Moment hierarchy for the spin-1 Heisenberg model on a partly bond-decorated trellis lattice, J = (1, 1, 1)

Spins 1 sit on the infinite trellis lattice with an extra site on each bond of one kind. Its 2D cell has four sites (A1, A2, B1, B2), and A1(1,0) is A1 shifted by (1,0) cells. Each cell's seven bonds form three symmetry classes:
class 1, J₁ = 1: A1–A1(1,0), A2–A2(1,0) (original bonds, making chains)
class 2, J₂ = 1: A1–B1, A1–B2, A2–B1(−1,0), A2–B2 (making chains)
class 3, J₃ = 1: A1–A2(0,1) (original bonds, making dimers)
H = Σ J Sᵢ·Sⱼ counts each bond once, with ħ = 1. Bound the ground-state energy per site, e.

Bounds and proved ranges are rounded outwards (lower ends down, upper ends up), and a tiny safety margin can shift even round values. Gaps and percentages come from the printed numbers.

Let c₁, c₂, c₃ be the means of ⟨S·S⟩ over each class. Then e = 0.5 c₁ + c₂ + 0.25 c₃. Squares give a first bound. Their four-spin terms cancel by S×S = iS, and an unbonded pair is given its extreme S·S.
Let S be A1's spin, and L₁ the sum over A1(1,0), A1(−1,0), L₂ the sum over B1, B2 and L₃ the spin of A2(0,1). For U = −4.2 S − 0.47 L₁ − L₂ − 0.47 L₃ + iS×(0.47 L₁ + L₂ + 0.47 L₃) and V = 4.2 + S·(0.47 L₁ + L₂ + 0.47 L₃),
  0 ≤ U†·U + V² = 52.92 + 11.1813 S·L₁ + 22.2 S·L₂ + 11.1813 S·L₃ + 0.6627 L₁² + 2.82 L₁·L₂ + 1.3254 L₁·L₃ + 3L₂² + 2.82 L₂·L₃ + 0.6627 L₃².
On average S·L₁ = 2c₁, S·L₂ = 2c₂, S·L₃ = c₃, L₁² ≤ 6, L₁·L₂ ≤ 4, L₁·L₃ ≤ 2, L₂² ≤ 6, L₂·L₃ ≤ 2 and L₃² = 2, so 22.3626 c₁ + 44.4 c₂ + 11.1813 c₃ ≥ −95.7924.
Multiplying by 0.02236 gives e ≥ −2.14192 + R, with the remainder R = −0.00003 c₁ + 0.00722 c₂ − 0.00002 c₃ (rounded away from zero). Since c₁ ≤ 1, c₂ ≥ −2 and c₃ ≤ 1, R ≥ −0.01449. So e ≥ −2.1565.

Any state bounds e from above. These repeat a unit along the given cell vectors, perhaps with commuting or disjoint gates on top, so that interval arithmetic can evaluate them on the infinite lattice.
optimized unit | repeated by | e ≤
16 unentangled spins | (2,0) (0,2) | −1.4571
16 spins with 28 commuting gates exp(−iθSᶻSᶻ), one a bond, in local axes | (2,0) (0,2) | −1.6773
two 8-site clusters | (2,0) (0,2) | −1.6235
one 10-site and one 6-site cluster joined by five 3-site gates | (2,0) (1,−2) | −1.6869

The matrix ⟨P†Q⟩ over any list of operators is positive semidefinite in every state. A ground state averaged over symmetries keeps its energy, so entries can be equated under translations and 4 point operations, and many vanish or coincide by spin symmetries and time reversal. Optimizing over the remaining entries, or moments, is a semidefinite program, whose dual certificate is verified in interval arithmetic. Lists are centred on A1 and B1, with 1 included, and reach is the sum of an operator's sites' distances from the centre, in bonds. For example, with A1, A1(1,0), B1 as sites 0 to 2, the matrix's real part, summed over components, includes
P \ Q | S₀ | S₁ | S₂ | iS₀×S₁ | iS₀×S₂
S₀ | 2 | c₁ | c₂ | −c₁ | −c₂
S₁ | c₁ | 2 | ⟨S₁·S₂⟩ | c₁ | 0
S₂ | c₂ | ⟨S₁·S₂⟩ | 2 | 0 | c₂
iS₀×S₁ | −c₁ | c₁ | 0 | 4 − c₁ − ⟨(S₀·S₁)²⟩ | 2⟨S₁·S₂⟩ − Re⟨(S₀·S₁)(S₀·S₂)⟩
iS₀×S₂ | −c₂ | 0 | c₂ | 2⟨S₁·S₂⟩ − Re⟨(S₀·S₁)(S₀·S₂)⟩ | 4 − c₂ − ⟨(S₀·S₂)²⟩

rung | operators added (how many at each centre) | moments | e ≥ | relative gap to −1.6869 | uncertified c₁, c₂, c₃ | seconds
1 | Sᵢ to reach 1 (6+3) | 10 | −3.5001 | 107% | −2.00, −2.00, −2.00 | <0.1
2 | Sᵢ to reach 3 (36+27) | 82 | −2.9720 | 76% | −1.89, −1.53, −2.00 | <0.1
3 | Sᵢ·Sⱼ on bonds to reach 4 (22+12) | 152 | −2.9720 | 76% | −1.89, −1.53, −2.00 | <0.1
4 | Sᵢ×Sⱼ on bonds to reach 4 (22+12) | 268 | −1.9054 | 13% | −1.04, −1.11, −1.11 | 0.1
5 | rank-2 SᵢSⱼ on bonds to reach 4 (22+12) | 268 | −1.9054 | 13% | −1.04, −1.11, −1.11 | 0.1
6 | products of spins two steps apart to reach 3 (84+39) | 960 | −1.8523 | 9.8% | −0.99, −1.09, −1.07 | 0.8
7 | three-spin products to reach 2 (40+4) | 1155 | −1.8406 | 9.1% | −0.99, −1.07, −1.09 | 1
8 | Sᵢ to reach 5 (91+79); Sᵢ·Sⱼ on bonds to reach 6 (50+36); Sᵢ×Sⱼ on bonds to reach 6 (50+36); rank-2 SᵢSⱼ on bonds to reach 6 (50+36); three-spin products to reach 4 (104+36) | 4191 | −1.8233 | 8.1% | −0.99, −1.06, −1.09 | 32
Rank 2 is the symmetric traceless part of the tensor product, and pairs two steps apart get all three products. Three-spin products live on connected triples, as Sᵢ(Sⱼ·Sₖ) and Sᵢ·(Sⱼ×Sₖ). The levels of a two-arm star require 2c₂ ≥ −3, but rungs 1, 2 and 3 have −4.00, −3.06 and −3.06. Rung 4 has −2.22.

Starting from rung 7's −1.8406, each group of operators is either dropped or extended by one shell, and the extensions' gains were used to choose rung 8:
operators | e ≥ if dropped | next reach (how many) | moments | e ≥ if extended
Sᵢ | −1.9385 | 4 (60+51) | 1610 | −1.8365
Sᵢ·Sⱼ on bonds | −1.8575 | 5 (44+34) | 1402 | −1.8402
Sᵢ×Sⱼ on bonds | −1.9330 | 5 (44+34) | 1648 | −1.8356
rank-2 SᵢSⱼ on bonds | −1.8406 | 5 (44+34) | 1895 | −1.8406
products of spins two steps apart | −1.8785 | 4 (228+135) | 2973 | −1.8311
three-spin products | −1.8523 | 3 (96+36) | 1956 | −1.8325
Dropping Sᵢ costs most, 0.0979 or 64% of that rung's gap. Of the extensions that were run, that of products of spins two steps apart gains most, 0.0095 or 6.2% of that rung's gap.

Rung 8 raises the −2.1565 worked out above to −1.8233, with a separate certificate that isn't printed. So −1.8233 ≤ e ≤ −1.6869, which is 0.2298 to 0.3662 below the unentangled state's −1.4571. Diagonalizing 12 sites with periods (2,−1) (1,1) gives an uncertified −1.7547. Minimizing and maximizing a mean under rung 7 and e ≤ −1.6869 bounds it too.
symmetry-averaged mean | rung 8, uncertified | best trial state | proved range
c₁ | −0.991 | −0.999 | −1.329 to −0.286
c₂ | −1.056 | −0.937 | −1.299 to −0.751
c₃ | −1.086 | −1.001 | −1.580 to −0.230
S·S on A1–B1(−1,0) (2 steps) | 0.437 | not run | −0.238 to 0.867
S·S on A1–A2 (2 steps) | 0.197 | not run | −0.239 to 0.593
S·S on A1–B1(0,1) (3 steps) | −0.433 | not run | −1.059 to 0.426
S·S on A1–A2(−1,0) (3 steps) | −0.426 | not run | not run
S·S on A1–B1(1,1) (4 steps) | 0.123 | not run | not run

At other values of J₂, rung 7 and a state with commuting gates, its repeating unit and angles chosen afresh for each row, give these bounds, beside the rung's uncertified means:
J₂ | e ≥ | e ≤ | relative gap | c₁ | c₂ | c₃ | S·S on A1–B1(−1,0)
0.25 | −1.1248 | −1.0590 | 6.2% | −1.22 | −0.80 | −1.25 | 0.64
0.5 | −1.3400 | −1.2533 | 6.9% | −1.16 | −0.92 | −1.20 | 0.60
0.75 | −1.5807 | −1.4609 | 8.2% | −1.08 | −1.00 | −1.14 | 0.52
1.25 | −2.1156 | −1.9204 | 10% | −0.90 | −1.13 | −1.03 | 0.35
1.5 | −2.4026 | −2.1745 | 10% | −0.80 | −1.17 | −0.99 | 0.27
2 | −3.0049 | −2.7068 | 11% | −0.62 | −1.24 | −0.90 | 0.12